Rydberg blockade on a triangulated polyhedron with 15 vertices, at detuning Δ = 0.5

Among 15 atoms, the blockaded pairs are the path 1–2–…–15, 1–3, 1–5, 1–6, 2–4, 2–5, 3–6, 4–6, 4–7, 4–8, 5–8, 5–9, 6–9, 7–9, 7–13, 7–14, 8–10, 8–14, 9–13, 10–12, 10–13, 10–14, 11–14, 11–15, 12–15, 13–15. No such pair may be doubly excited. In units of half the Rabi frequency, H = −Σ σˣᵢ − Δk on the allowed configurations, where k counts excited atoms and Δ = 0.5. Bound the lowest energy E₀.

Bounds, including those on Hψ/ψ, ⟨k⟩ and the cliques' levels, are rounded outwards (lower ones down, upper ones up). Widths come from the printed bounds.

Keeping the blockade only inside the cliques {1,2,3}, {4,5,8}, {6,7,9}, {10,11,14}, {12,13,15} enlarges the space, which can only lower the energy. Each clique is then a superatom whose drive grows as √size, with lowest level −(0.5 + √(0.25 + 4×3))/2 = −2, so E₀ ≥ −5×2 = −10.

Off-diagonal elements are ≤ 0, so E₀ ≥ min Hψ/ψ for any ψ > 0 (Barta). The N(k) configurations with k excitations leave at most F(k) atoms free to be excited. Take ψ = 0.67ᵏ. Then Hψ/ψ (last column) is lowest for an excited set that leaves the most free:
k | N | such a set | its free atoms | F | −k/0.67 − 0.5k − 0.67F ≥
0 | 1 | {} | {1…15} | 15 | −10.05
1 | 15 | {1} | {4,7…15} | 10 | −8.7
2 | 66 | {1,4} | {9…15} | 7 | −8.68
3 | 90 | {1,4,9} | {11,12,14,15} | 4 | −8.66
4 | 33 | {1,4,9,12} | {14} | 1 | −8.65
5 | 3 | {1,4,9,12,14} | {} | 0 | −9.97
So this ψ gives E₀ ≥ −10.05. From above, ψ = 0.55ᵏ weights the rows by N×0.3025ᵏ ≈ 1, 4.54, 6.04, 2.49, 0.276, 0.00760. The unrounded weights give ⟨k⟩ ≥ 1.758, so E₀ ≤ −(0.5 + 2/0.55)⟨k⟩ ≤ −7.27.

Now let ψ be any function of k. Barta gives E₀ ≥ −8.73 if every ratio r(k) = ψ(k+1)/ψ(k) has F(k)r(k) ≤ 8.73 − 0.5k − k/r(k−1). Rounding each down:
  r(0) = 8.73/15 → 0.582
  r(1) = (8.73 − 0.5 − 1/0.582)/10 → 0.651
  r(2) = (8.73 − 1 − 2/0.651)/7 → 0.665
  r(3) = (8.73 − 1.5 − 3/0.665)/4 → 0.679
  r(4) = (8.73 − 2 − 4/0.679)/1 → 0.838
and finally 8.73 − 2.5 − 5/0.838 ≈ 0.26 ≥ 0. This is a tridiagonal eigenproblem with squared off-diagonals (k+1)F(k) = 15, 20, 21, 16, 5. Rayleigh's upper bound replaces F(k) by its mean (k+1)N(k+1)/N(k), giving 15, 2²×66/15 ≈ 17.6, 3²×90/66 ≈ 12.3, 4²×33/90 ≈ 5.87, 5²×3/33 ≈ 2.27.

Barta's and Rayleigh's bounds, each optimized separately, with parameters counted after symmetry and widths relative to the 4.9514 that driving provably gains below −2.5:
  ψ(k), from the two tridiagonal eigenvalues (5 parameters): [−8.7225, −7.3315], 28%
  a factor per excited atom (3 parameters): [−10.0001, −7.3005], 55%
  × a function of k (7 parameters): [−8.7225, −7.3486], 28%
  × a factor per free atom (10 parameters): [−7.7003, −7.4344], 5.4%
  × second-neighbour pair factors (15 parameters): [−7.5255, −7.4491], 1.5%
  eigenvector (all 208 configurations): [−7.4515, −7.4514]

Eigenvectors also give E₀ ≥ −6.9715 at Δ = 0.25 and −7.9917 at 0.75. By concavity in Δ, the ground state's ⟨k⟩ lies between 4(7.4514 − 6.9715) = 1.9196 and 4(7.9917 − 7.4514) = 2.1612.